A local average in the hard-core lattice gas on the square–hexagon–dodecagon lattice

The infinite square–hexagon–dodecagon lattice has sites A to L in each cell (x,y). The bonds are A–B, A–C, A–L(0,−1), B–D, B–K(1,−1), C–D, C–E, D–F, E–G, E–H, F–I, F–J, G–J(−1,0), G–K, H–I, H–K, I–L, J–L and their translates, where a bare letter means cell 0. Each site holds n = 0 or 1 particles. The Boltzmann weight has a factor (1 − nᵢnⱼ) for each bond. Bound ⟨nᵢ⟩ on site F, averaged over the lattice's symmetries, in any periodic Gibbs state.

Bounds are rounded outwards (lower ones down, upper ones up), and the gaps between them come from the printed numbers.

Averaging over lattice symmetries keeps a state Gibbs. In a Gibbs state any finite set of free sites has Boltzmann probabilities given its boundary (the Dobrushin–Lanford–Ruelle equations), but the boundary's distribution is unknown. So any quantity's average lies between its least and greatest conditional mean, and terms that average to zero by symmetry may be added to it first. The tables give these conditional means, with one boundary state for each distinct row of means, and in each ⟨X⟩ is the wanted average. Boundary states that break an exclusion, or leave the free sites no allowed state, cannot occur and are left out.

Let site 0 = A be free, with the boundary 1 = B, 2 = C, 3 = L(0,−1). Take X = n₀ and Y = (n₁ + n₂ + n₃)/3. By symmetry ⟨X⟩ = ⟨Y⟩.
boundary | odds 0:1 | X | Y | X − (3/5)(X − Y) | X − (1/3)(X − Y)
000 | 1:1 | 1/2 | 0 | 1/5 | 1/3
001 | 1:0 | 0 | 1/3 | 1/5 | 0.111
011 | 1:0 | 0 | 2/3 | 0.400 | 0.222
111 | 1:0 | 0 | 1 | 0.600 | 1/3
X − (3/5)(X − Y) is least at 000 and 001, so ⟨X⟩ ≥ 1/5. X − (1/3)(X − Y) is greatest at 000 and 111, so ⟨X⟩ ≤ 1/3.

Let sites 0 = A and 1 = B be free, with the boundary 2 = C, 3 = L(0,−1), 4 = D, 5 = K(1,−1). Take X = (n₀ + n₁)/2 and Y = (n₂ + n₃ + n₄ + n₅)/4. By symmetry ⟨X⟩ = ⟨Y⟩.
boundary | odds 00:01:10 | X | Y | X − (2/5)(X − Y) | X − (1/7)(X − Y)
0000 | 1:1:1 | 1/3 | 0 | 1/5 | 2/7
0001 | 1:0:1 | 1/4 | 1/4 | 0.250 | 0.250
0011 | 1:0:1 | 1/4 | 1/2 | 0.350 | 2/7
0101 | 1:0:0 | 0 | 1/2 | 1/5 | 0.071
0111 | 1:0:0 | 0 | 3/4 | 0.300 | 0.107
X − (2/5)(X − Y) is least at 0000 and 0101, so ⟨X⟩ ≥ 1/5. X − (1/7)(X − Y) is greatest at 0000 and 0011, so ⟨X⟩ ≤ 2/7.

Let sites 0 = A, 1 = B and 2 = C be free, with the boundary 3 = L(0,−1), 4 = D, 5 = K(1,−1), 6 = E. Take X = n₀, Y = n₃, V = n₁ and W = n₂. By symmetry ⟨X⟩ = ⟨Y⟩, ⟨X⟩ = ⟨V⟩ and ⟨X⟩ = ⟨W⟩.
boundary | odds 000:001:010:011:100 | X | Y | V | W | X − (3/14)(X − Y) − (1/7)(X − V) − (1/7)(X − W) | X − (1/15)(X − Y) − (2/15)(X − V) − (4/15)(X − W)
0000 | 1:1:1:1:1 | 1/5 | 0 | 2/5 | 2/5 | 3/14 | 4/15
0001 | 1:0:1:0:1 | 1/3 | 0 | 1/3 | 0 | 3/14 | 0.222
0010 | 1:1:0:0:1 | 1/3 | 0 | 0 | 1/3 | 3/14 | 4/15
0011 | 1:0:0:0:1 | 1/2 | 0 | 0 | 0 | 0.250 | 4/15
1000 | 1:1:1:1:0 | 0 | 1 | 1/2 | 1/2 | 0.357 | 4/15
1001 | 1:0:1:0:0 | 0 | 1 | 1/2 | 0 | 0.286 | 0.133
1010 | 1:1:0:0:0 | 0 | 1 | 0 | 1/2 | 0.286 | 0.200
1011 | 1:0:0:0:0 | 0 | 1 | 0 | 0 | 3/14 | 0.067
X − (3/14)(X − Y) − (1/7)(X − V) − (1/7)(X − W) is least at 0000, 0001 and two other rows, so ⟨X⟩ ≥ 3/14. X − (1/15)(X − Y) − (2/15)(X − V) − (4/15)(X − W) is greatest at 0000, 0010 and two other rows, so ⟨X⟩ ≤ 4/15.

Using every such identity gives a linear program for the boundary states' probabilities. Each row below adds one set of free sites, which replaces any that it contains. Gaps are relative to |⟨nᵢ⟩|, which is 0.247 at the last row's midpoint.
region added | unknowns | ⟨nᵢ⟩ ≥ | ⟨nᵢ⟩ ≤ | gap | time
each single site | 8 | 0.200 | 0.334 | 54% | 0.02 s
A, B | 7 | 0.200 | 0.286 | 35% | 0.01 s
A, C | 14 | 0.200 | 0.267 | 27% | 0.03 s
L(0,−1), A | 24 | 0.200 | 0.267 | 27% | 0.04 s
A, B, C | 26 | 0.222 | 0.267 | 18% | 0.03 s
K(1,−1), A, B | 40 | 0.230 | 0.267 | 15% | 0.05 s
A, B, C, D | 31 | 0.230 | 0.267 | 15% | 0.03 s
A, B, C, D, E | 32 | 0.239 | 0.252 | 5.3% | 0.02 s
J(0,−1), L(0,−1), G(1,−1), K(1,−1), A, B | 39 | 0.240 | 0.252 | 4.9% | 0.03 s
A, B, C, D, E, F, H | 55 | 0.2418 | 0.2513 | 3.8% | 0.05 s

In row 10, the range is [0.1111, 0.4445] from one region and its own symmetries alone, [0.2398, 0.2531] with identities between single sites and [0.2418, 0.2513] with those between pairs. The largest shifts, in total variation, that each neighbour alone can cause in a site's distribution sum to as much as 3×1/2 = 1.50, so Dobrushin's criterion does not apply. With an added weight w^(nᵢ) for each site, row 10 gives [0.2246, 0.2310] at w = 4/5, [0.2315, 0.2391] at w = 7/8, [0.2517, 0.2636] at w = 8/7 and [0.2582, 0.2719] at w = 5/4.